Bounding an observable with 2-RDM conditions: two C–C π bonds and one Li–C σ bond of lithium acetylide with its C2–C3 bond stretched to 1.65 Å

Lithium acetylide (C₂HLi, SMILES [Li]C#C, with its heavy atoms numbered from the left), with its C2–C3 bond stretched from 1.21 to 1.65 Å. It lies along z. Bond lengths in Å: Li–C2 1.84. We keep 6 electrons in 6 localized RHF/cc-pVDZ orbitals, and freeze the other 10. Filled in the mean field: 1 = σ(Li–C2), 2 = πx(C2–C3), 3 = πy(C2–C3). Empty: 4 = σ*(Li–C2), 5 = πx*(C2–C3), 6 = πy*(C2–C3).

H = Σ h_pq E_pq + ½ Σ (pq|rs)(E_pq E_rs − δ_qr E_ps), where E_pq = a_p†a_q + b_p†b_q, and a and b annihilate up and down electrons. Our bounds are for this finite model, defined by these rounded integrals, with h_pq = h_qp, (pq|rs) = (qp|rs) = (rs|pq) and all others zero. All energies are in millihartree.
h11 = −2531, h22 = −2020, h33 = −2020, h44 = −1245, h55 = −2007, h66 = −2007, h14 = 294, h25 = −243, h36 = −243
(11|11) = 605, (11|22) = 355, (11|33) = 355, (11|44) = 317, (11|55) = 410, (11|66) = 410, (22|22) = 385, (22|33) = 356, (22|44) = 229, (22|55) = 416, (22|66) = 387, (33|33) = 385, (33|44) = 229, (33|55) = 387, (33|66) = 416, (44|44) = 228, (44|55) = 244, (44|66) = 244, (55|55) = 474, (55|66) = 437, (66|66) = 474
(12|12) = 37, (13|13) = 37, (14|14) = 49, (15|15) = 54, (16|16) = 54, (23|23) = 14, (24|24) = 9, (25|25) = 138, (26|26) = 12, (34|34) = 9, (35|35) = 12, (36|36) = 138, (45|45) = 8, (46|46) = 8, (56|56) = 19
(11|14) = −110, (11|25) = 142, (11|36) = 142, (22|14) = −47, (22|25) = 1, (22|36) = 1, (33|14) = −47, (33|25) = 1, (33|36) = 1, (44|14) = −28, (44|25) = 54, (44|36) = 54, (55|14) = −69, (55|25) = 10, (55|36) = 8, (66|14) = −69, (66|25) = 8, (66|36) = 10
(12|15) = 44, (12|24) = −1, (12|45) = −11, (13|16) = 44, (13|34) = −1, (13|46) = −11, (14|25) = −37, (14|36) = −37, (15|24) = −4, (15|45) = −16, (16|34) = −4, (16|46) = −16, (23|56) = 15, (24|45) = 5, (25|36) = 113, (26|35) = 12, (26|56) = 1, (34|46) = 5, (35|56) = 1

We want two-sided bounds on A = E63, the one-electron density matrix element between πy(C2–C3) and πy*(C2–C3), in the lowest singlet. Which conditions matter for it? The variational 2-RDM (two-electron reduced density matrix) lower bound, or bootstrap, is a semidefinite program. Its unknowns are the one- and two-body moments (expectation values), and it minimizes ⟨H⟩ under conditions that the true state meets. The moments that it finds, the minimizer, need not be those of any state. They can be taken real, and averaged over spin rotations and the changes of orbitals' signs that leave H unchanged. We start with the sum rules ⟨N⟩ = 6, ⟨E_pq N⟩ = 6⟨E_pq⟩ and ⟨S²⟩ = 0, and with ⟨O†O⟩ ≥ 0 for every O that removes two electrons (the P condition), adds two (Q) or moves one (G). To bound A, we minimize ⟨A⟩ or ⟨−A⟩ instead, with the ceiling ⟨H⟩ ≤ −7791.73, which is just above the energy of the trial state. At each step we try further conditions, going on to larger ones, up to a limit, if none gains much. We shortlist them by their results, and from that list keep the cheapest that narrows the range at least half as much as the best. Tables also give the gain in the energy bound.

For orbital 1, say, α1 = a1†a1, β1 = b1†b1, α1′ = 1 − α1, n1 = E11, m1 = 2 − n1, S1 is its spin, and z1, s1 and d1 project on zero, single and double occupation. A configuration lists the number of electrons in each orbital. We compare with a trial state, here the lowest singlet eigenvector, at −7791.740. Its main configurations, with their weights rounded down, are 222000 86.4%, 211011 3.8%, 202020 3.8%, 220002 3.8%, 200022 0.77%, 112110 0.22%. Numbers are computed in floating point unless they are called proved. Proved bounds are rounded outwards. Unproved energies and gains can be off by 1 in their last digit, as we round them so that they add up. Working uses the printed numbers, an expectation value given without working uses the unrounded moments, and a 0 may be a small number rounded.

The trial state has ⟨A⟩ = 0.0072. Adding λA to H, made Hermitian, would change its energy by λ⟨A⟩ − ½χλ² to second order, with χ = 2.38 per hartree. So actual states with a small extra energy g can shift ⟨A⟩ by about √(2χg). P, Q and G bound the energy by −7801.048, which is g = 9.318 below the ceiling, and that suggests a range of ±0.2106. Diagonalizing H + λA for all λ shows that actual singlet states within that g shift it by −0.2132 and +0.2120 at most.

Step 1. The range is −0.2101 to 0.2195, a width of 0.4296. We always look at the end that is further from the trial state's value. Here that is the lower end, the minimizer of ⟨A⟩. We show a few of the moments, rounded, in units of 10⁻⁴. We mostly pick ones that differ a lot from the trial state's, or that A or a test below depends on.
moment | meaning | trial state | minimizer
z1 | σ(Li–C2) empty | 46 | 108
S1·S6 | spin correlation of σ(Li–C2) and πy*(C2–C3) | 7 | 23
S2·S5 | spin correlation of πx(C2–C3) and πx*(C2–C3) | −202 | −384
S3·S6 | spin correlation of πy(C2–C3) and πy*(C2–C3) | −202 | −494
E63 | an electron from πy(C2–C3) to πy*(C2–C3) | 72 | −2101
E63m3 | an electron from πy(C2–C3) to πy*(C2–C3), times holes in πy(C2–C3) | −30 | 283
E52E63 | electrons from πx(C2–C3) to πx*(C2–C3) and from πy(C2–C3) to πy*(C2–C3) | −3462 | −4560
Against the trial state, the minimizer changes the terms of H that move no electrons by +21.81. Among the others, it saves most on moving two electrons from πx(C2–C3) and πy(C2–C3) to πx*(C2–C3) and πy*(C2–C3) (−23.37).

In the first two steps we search separately for broken equations ⟨[H, E_pq]⟩ = 0, and may reserve a numbered test for one of them, even if other kinds of test promise more. To find the other numbered tests, we scan thousands of simple inequalities at the minimizer, and pick a few that it breaks, favouring short ones with a large estimated gain.

(1) An eigenstate's energy doesn't change to first order when πy(C2–C3) is rotated into πy*(C2–C3), so ⟨[H, E63]⟩ = 0. We write out the commutator's largest terms, with the moments as plain numbers, and add the others last.
⟨[H, E63]⟩ = ⟨477 E63 + 425 E52 − 307 E63m3 − 226 E52n6 − 218 E63n6 − 226 E52m3 − 44 E61² + …⟩ = 477(−0.2101) + 425(0.1383) − 307(0.0283) − 226(0.0319) − 218(0.0302) − 226(0.0291) − 44(−0.1362) + (−7.79) ≈ −72.3, which is impossible.

(2) The spin of πy*(C2–C3) can couple to σ(Li–C2) only while that holds one electron, and S1·S6 is −¾ in a singlet and ¼ in a triplet. So S1·S6 ≤ ¼ s1.
⟨¼ s1 − S1·S6⟩ = ¼(24) − 23 = −17, which is impossible. The trial state gives 10.2.

(3) The spin of σ(Li–C2) can't pair fully with πx(C2–C3), πy(C2–C3) and σ*(Li–C2) at once. They have spin j ≤ 3/2, and its product with a spin ½ is at least −(j + 1)/2. So S1·(S2 + S3 + S4) ≥ −(5/4) s1.
⟨(5/4) s1 + S1·S2 + S1·S3 + S1·S4⟩ = (5/4)(24) + (−14) + (−17) + (−27) = −28, which is impossible. The trial state gives 20.5.

Erdahl's T1 condition is ⟨O†O + OO†⟩ ≥ 0 for any sum O of products of three annihilators. The three-body terms cancel. T2 is like T1, but for products of a creator followed by two annihilators. T2′ extends T2 by letting each of its two squares add its own single annihilators, on any of the same orbitals, to O. Braces limit O to some orbitals. Three sets in braces give the orbitals for each of O's three factors. Doublet or quartet limits O to that spin. We can ask that a few orbitals have a positive reduced density matrix, with only the electron numbers and spins that the other orbitals can complete. Its higher moments are new unknowns, shared with any other condition on those orbitals. The Brillouin conditions are ⟨[H, E_pq]⟩ = 0, which holds in any eigenstate.
A condition's cost is its number of Lagrange multipliers: one for an equation or inequality, and r(r + 1)/2 for each spin block with r rows, which makes 2034 for P, Q and G.
To search for good orbitals for a type of condition, we estimate the gains of many choices for the end that we look at, solve with up to three of the most promising, and list the best for that end. Other candidates may just take the orbitals of a numbered test. In all we solve with 15 conditions, and list 8.
condition | cost | energy gain | least ⟨A⟩ | greatest ⟨A⟩ | width
(3) alone | 1 | 0.284 | −0.2066 | 0.2177 | 0.4243
(1) alone | 1 | 0.000 | −0.1461 | 0.1568 | 0.3029
Brillouin conditions | 15 | 0.000 | −0.0994 | 0.1100 | 0.2094
density matrix of {1,6} | 15 | 0.084 | −0.2083 | 0.2193 | 0.4276
T2 on {1,6} | 39 | 0.045 | −0.2088 | 0.2195 | 0.4283
quartet T1 on {2,3,4,5,6} | 55 | 0.000 | −0.2100 | 0.2194 | 0.4294
density matrix of {1,4,6} | 105 | 0.444 | −0.2005 | 0.2144 | 0.4149
T2′ on {2,5}†{6}{3,6} | 108 | 0.483 | −0.2007 | 0.2125 | 0.4132
The Brillouin conditions close 0% of the energy gap, but 51% of the range. We keep (1) alone.

Step 2. We look at the lower end, the minimizer of ⟨A⟩.
moment | meaning | trial state | minimizer
z1 | σ(Li–C2) empty | 46 | 112
S2·S5 | spin correlation of πx(C2–C3) and πx*(C2–C3) | −202 | −504
E52 | an electron from πx(C2–C3) to πx*(C2–C3) | 72 | 1949
E63 | an electron from πy(C2–C3) to πy*(C2–C3) | 72 | −1461
E52E63 | electrons from πx(C2–C3) to πx*(C2–C3) and from πy(C2–C3) to πy*(C2–C3) | −3462 | −4605

(4) An eigenstate's energy doesn't change to first order when πx*(C2–C3) is rotated into πx(C2–C3), so ⟨[H, E25]⟩ = 0.
⟨[H, E25]⟩ = ⟨−477 E52 − 425 E63 + 226 E63m2 + 226 E63n5 + 307 E52m2 + 218 E52n5 + 240 m1 + …⟩ = −477(0.1949) − 425(−0.1461) + 226(−0.0411) + 226(−0.0411) + 307(−0.0297) + 218(−0.0298) + 240(0.0243) + (−1.56) ≈ −60.79, which is impossible.

(5) W = S1·S4 − S1·S6 vanishes unless σ(Li–C2) has an unpaired electron. If only orbital 4 has one too, W ≥ −¾, and if only 6 has, W ≥ −¼. If both have, W is 0 in the quartet and ±½√3 in the doublets. So, rounding down, W ≥ −⅞ s1.
⟨⅞ s1 + S1·S4 − S1·S6⟩ = ⅞(19) + (−25) − 22 ≈ −30, which is impossible. The trial state gives 13.5.

We solve with 12 conditions, and list 6.
condition | cost | energy gain | least ⟨A⟩ | greatest ⟨A⟩ | width
(5) alone | 1 | 0.156 | −0.1443 | 0.1561 | 0.3004
(4) alone | 1 | 0.000 | −0.1007 | 0.1121 | 0.2128
Brillouin conditions | 15 | 0.000 | −0.0994 | 0.1100 | 0.2094
quartet T1 on {2,3,4,5,6} | 55 | 0.000 | −0.1458 | 0.1564 | 0.3022
density matrix of {1,4,6} | 105 | 0.444 | −0.1380 | 0.1534 | 0.2914
quartet T2 on {2,3,5,6} | 300 | 1.390 | −0.1267 | 0.1377 | 0.2644
We keep (4) alone.

Step 3. We look at the lower end, the minimizer of ⟨A⟩.
moment | meaning | trial state | minimizer
z1 | σ(Li–C2) empty | 46 | 131
z3 | πy(C2–C3) empty | 477 | 584
S2·S5 | spin correlation of πx(C2–C3) and πx*(C2–C3) | −202 | −352
E63 | an electron from πy(C2–C3) to πy*(C2–C3) | 72 | −1007
E52E63 | electrons from πx(C2–C3) to πx*(C2–C3) and from πy(C2–C3) to πy*(C2–C3) | −3462 | −4417
With K = n4 + n5 + n6 electrons excited, ⟨K(K − 1)⟩/⟨K⟩ would be 1 for double excitations alone. It is 1.26 in the trial state and 1.56 in the minimizer, whose excitations come in larger bunches.

(6) An odd number of electrons in σ*(Li–C2) leaves a net spin. With Y = n4 − 1 and T = 2 S1 + S4, Y + 2Tz is odd, so its square is at least 1, and averaging over rotations gives 3Y² + 4T² ≥ 3.
⟨Y²⟩ = ⟨1 − n4 + 2 d4⟩ = 10000 − 225 + 2(59) = 9893
⟨T²⟩ = ⟨3 s1 + ¾ s4 + 4 S1·S4⟩ = 3(15) + ¾(107) + 4(−24) = 29.25
⟨3Y² + 4T² − 3⟩ = 3(9893) + 4(29.25) − 30000 = −204, which is impossible. The trial state gives 188.

(7) W = S3·S6 − 3 S3·S5 vanishes unless πy(C2–C3) has an unpaired electron. If only orbital 6 has one too, W ≥ −¾, and if only 5 has, W ≥ −¾. If both have, W is −½ in the quartet and ½ ± ½√13 in the doublets. So, rounding down, W ≥ −(11/8) s3.
⟨(11/8) s3 + S3·S6 − 3 S3·S5⟩ = (11/8)(469) + (−267) − 3(178) ≈ −156, which is impossible. The trial state gives 83.

We solve with 24 conditions, and list 10. From a long list like this one we also drop some at random, but never the best of all for that end.
condition | cost | energy gain | least ⟨A⟩ | greatest ⟨A⟩ | width
(6) alone | 1 | 0.045 | −0.0999 | 0.1118 | 0.2117
(7) alone | 1 | 0.063 | −0.1001 | 0.1119 | 0.2120
Brillouin conditions | 15 | 0.000 | −0.0994 | 0.1100 | 0.2094
(6) for every choice of orbitals | 30 | 0.045 | −0.0999 | 0.1118 | 0.2117
(7) for every choice of orbitals | 120 | 0.594 | −0.0981 | 0.1110 | 0.2091
doublet T2 on {2,5}†{1,3,6}{1,3,4,6} | 465 | 1.015 | −0.0856 | 0.1024 | 0.1880
T2′ on {1,4,6} | 606 | 0.274 | −0.0953 | 0.1102 | 0.2055
T1 on {1,2,3,5,6} | 875 | 2.173 | −0.0775 | 0.0917 | 0.1692
density matrices of {1,3,4,6} and {2,3,5,6} | 1720 | 4.813 | −0.0552 | 0.0750 | 0.1302
quartet T2 on {1,2,3,4,5,6}†{1,3,4,6}{2,3,4,6} | 1830 | 3.796 | −0.0689 | 0.0828 | 0.1517
The Brillouin conditions close 0% of the energy gap, and 2% of the range. We keep T1 on {1,2,3,5,6}.

Step 4. We look at the lower end, the minimizer of ⟨A⟩.
moment | meaning | trial state | minimizer
z1 | σ(Li–C2) empty | 46 | 98
S2·S5 | spin correlation of πx(C2–C3) and πx*(C2–C3) | −202 | −335
S3·S6 | spin correlation of πy(C2–C3) and πy*(C2–C3) | −202 | −308
E63 | an electron from πy(C2–C3) to πy*(C2–C3) | 72 | −775
E52E63 | electrons from πx(C2–C3) to πx*(C2–C3) and from πy(C2–C3) to πy*(C2–C3) | −3462 | −4114

(8) The spin of σ(Li–C2) can't pair fully with πx(C2–C3) and σ*(Li–C2) at once. They have spin j ≤ 1. So S1·(S2 + S4) ≥ −s1.
⟨s1 + S1·S2 + S1·S4⟩ = 24 + (−21) + (−27) = −24, which is impossible. The trial state gives 16.1.

(9) The spin of πx*(C2–C3) can couple to σ(Li–C2) only while that holds one electron. So S1·S5 ≤ ¼ s1.
⟨¼ s1 − S1·S5⟩ = ¼(24) − 20 = −14, which is impossible. The trial state gives 10.2.

We solve with 25 conditions, and list 10.
condition | cost | energy gain | least ⟨A⟩ | greatest ⟨A⟩ | width
density matrix of {1,5} | 15 | 0.250 | −0.0764 | 0.0908 | 0.1672
Brillouin conditions | 15 | 0.004 | −0.0761 | 0.0896 | 0.1657
(9) for every choice of orbitals | 30 | 0.316 | −0.0750 | 0.0908 | 0.1658
(8) for every choice of orbitals | 60 | 0.263 | −0.0758 | 0.0913 | 0.1671
T2′ on {1,6} | 81 | 0.123 | −0.0761 | 0.0917 | 0.1678
density matrix of {1,3,4,6} | 860 | 1.500 | −0.0642 | 0.0832 | 0.1474
density matrices of {1,3,4,6} and {1,4,5,6} | 1720 | 1.958 | −0.0615 | 0.0791 | 0.1406
all of T1 | 2695 | 2.358 | −0.0608 | 0.0740 | 0.1348
quartet T2 on {1,3,4,5,6}†{1,3,4,5,6}{2,3,4,5,6} | 2850 | 2.215 | −0.0612 | 0.0762 | 0.1374
T2′ on {1,3,4,5,6}†{2,5}{1,2,3,6} | 4458 | 2.256 | −0.0620 | 0.0777 | 0.1397
We keep the density matrix of {1,3,4,6}.

Step 5. We look at the upper end, the minimizer of ⟨−A⟩.
moment | meaning | trial state | minimizer
z3 | πy(C2–C3) empty | 477 | 524
S2·S5 | spin correlation of πx(C2–C3) and πx*(C2–C3) | −202 | −312
S3·S6 | spin correlation of πy(C2–C3) and πy*(C2–C3) | −202 | −295
E63 | an electron from πy(C2–C3) to πy*(C2–C3) | 72 | 832
E52E63 | electrons from πx(C2–C3) to πx*(C2–C3) and from πy(C2–C3) to πy*(C2–C3) | −3462 | −4056

(10) This tests the spins and occupations of πx(C2–C3), πy(C2–C3) and πx*(C2–C3) with the T2 operators u = b1†a1a2, v = b3†a2a3 and w = b5†a2a5, writing (u,v) for ⟨u†v + vu†⟩.
(u,u) = ⟨α1β1′α2 + α1′β1α2′⟩ = ⟨½ m1 − z1 + ⅔ S1·S2⟩ = ½(271) − 75 + ⅔(−40) ≈ 34
(v,v) = ⟨α2α3β3′ + α2′α3′β3⟩ = ⟨½ m3 − z3 + ⅔ S2·S3⟩ = ½(1592) − 524 + ⅔(−220) ≈ 125
(w,w) = ⟨α2α5β5′ + α2′α5′β5⟩ = ⟨½ n5 − d5 + ⅔ S2·S5⟩ = ½(1516) − 491 + ⅔(−312) = 59
(u,v) = ⟨a1†b3†b1a3⟩ = ⟨−⅔ S1·S3⟩ = −⅔(−35) ≈ 23.3
(u,w) = ⟨a1†b5†b1a5⟩ = ⟨−⅔ S1·S5⟩ = −⅔(40) ≈ −26.7
(v,w) = ⟨−a3†b5†b3a5⟩ = ⟨⅔ S3·S5⟩ = ⅔(127) ≈ 85
For O = u − v + w, (O,O) = 34 + 125 + 59 − 2(23.3) + 2(−26.7) − 2(85) = −52, which is impossible. The trial state gives 19.8.

We solve with 16 conditions, and list 10.
condition | cost | energy gain | least ⟨A⟩ | greatest ⟨A⟩ | width
(10) alone | 1 | 0.236 | −0.0641 | 0.0819 | 0.1460
Brillouin conditions | 15 | 0.000 | −0.0629 | 0.0815 | 0.1444
quartet T1 | 210 | 0.129 | −0.0626 | 0.0822 | 0.1448
T2′ on {1,4,5}†{1,5}{4,5} | 423 | 0.066 | −0.0639 | 0.0822 | 0.1461
density matrix of {1,2,4,5} | 860 | 1.230 | −0.0573 | 0.0718 | 0.1291
density matrix of {1,2,3,5} | 860 | 0.991 | −0.0596 | 0.0753 | 0.1349
quartet T2 on {1,2,4,5,6} | 1275 | 0.789 | −0.0607 | 0.0774 | 0.1381
density matrices of {1,2,4,5} and {1,2,5,6} | 1720 | 1.541 | −0.0557 | 0.0700 | 0.1257
all of T1 | 2695 | 1.178 | −0.0576 | 0.0723 | 0.1299
T2 on {1,2,3,4,5}†{2,4,5}{1,2,3,4,5,6} | 11010 | 1.963 | −0.0527 | 0.0682 | 0.1209
We keep the density matrix of {1,2,4,5}.

Step 6. We look at the upper end, the minimizer of ⟨−A⟩.
moment | meaning | trial state | minimizer
S2·S5 | spin correlation of πx(C2–C3) and πx*(C2–C3) | −202 | −295
S3·S6 | spin correlation of πy(C2–C3) and πy*(C2–C3) | −202 | −283
E63 | an electron from πy(C2–C3) to πy*(C2–C3) | 72 | 718
E41E63 | electrons from σ(Li–C2) to σ*(Li–C2) and from πy(C2–C3) to πy*(C2–C3) | 949 | 1185
E52E63 | electrons from πx(C2–C3) to πx*(C2–C3) and from πy(C2–C3) to πy*(C2–C3) | −3462 | −4014

The stability condition is ⟨[O†, [H, O]]⟩ ≥ 0 for every combination O of the E_pq, which keeps N and S and so can't lower the energy.
We solve with 15 conditions, and list 10.
condition | cost | energy gain | least ⟨A⟩ | greatest ⟨A⟩ | width
Brillouin conditions | 15 | 0.000 | −0.0561 | 0.0704 | 0.1265
T1 on {1,2,3,4} | 220 | 0.000 | −0.0573 | 0.0718 | 0.1291
density matrices of {1,2,3}, {2,3,5}, {2,3,6} and {3,5,6} | 420 | 0.050 | −0.0568 | 0.0715 | 0.1283
stability condition | 666 | 0.000 | −0.0564 | 0.0710 | 0.1274
density matrix of {2,3,5,6} | 860 | 1.280 | −0.0457 | 0.0621 | 0.1078
quartet T2 on {4,5,6}†{1,3,4,5,6}{2,3,4,5,6} | 1035 | 0.193 | −0.0558 | 0.0701 | 0.1259
T2′ on {2,3,5,6}†{2,6}{2,3,5,6} | 1806 | 0.552 | −0.0535 | 0.0690 | 0.1225
T2 on {2,3,5,6} | 2380 | 0.274 | −0.0546 | 0.0684 | 0.1230
all of T1 | 2695 | 0.372 | −0.0548 | 0.0690 | 0.1238
T2′ on {1,2,3,5,6} | 10455 | 1.466 | −0.0452 | 0.0588 | 0.1040
We keep the density matrix of {2,3,5,6}.

For comparison, we add whole conditions to P, Q and G in place of ours.
condition | cost | energy gap | width | width with the Brillouin conditions too
all of T1 | 2695 | 4.777 | 0.2984 | 0.1322
all of T2′ | 30201 | 1.787 | 0.1808 | 0.0765

For the conditions that we kept, the Lagrange multipliers write A and −A as constants plus terms with nonnegative expectation values (sum-of-squares certificates, too long to print). Rounding them and the trial state, checking in exact arithmetic and rounding the result outwards proves −0.0458 ≤ ⟨A⟩ ≤ 0.0621.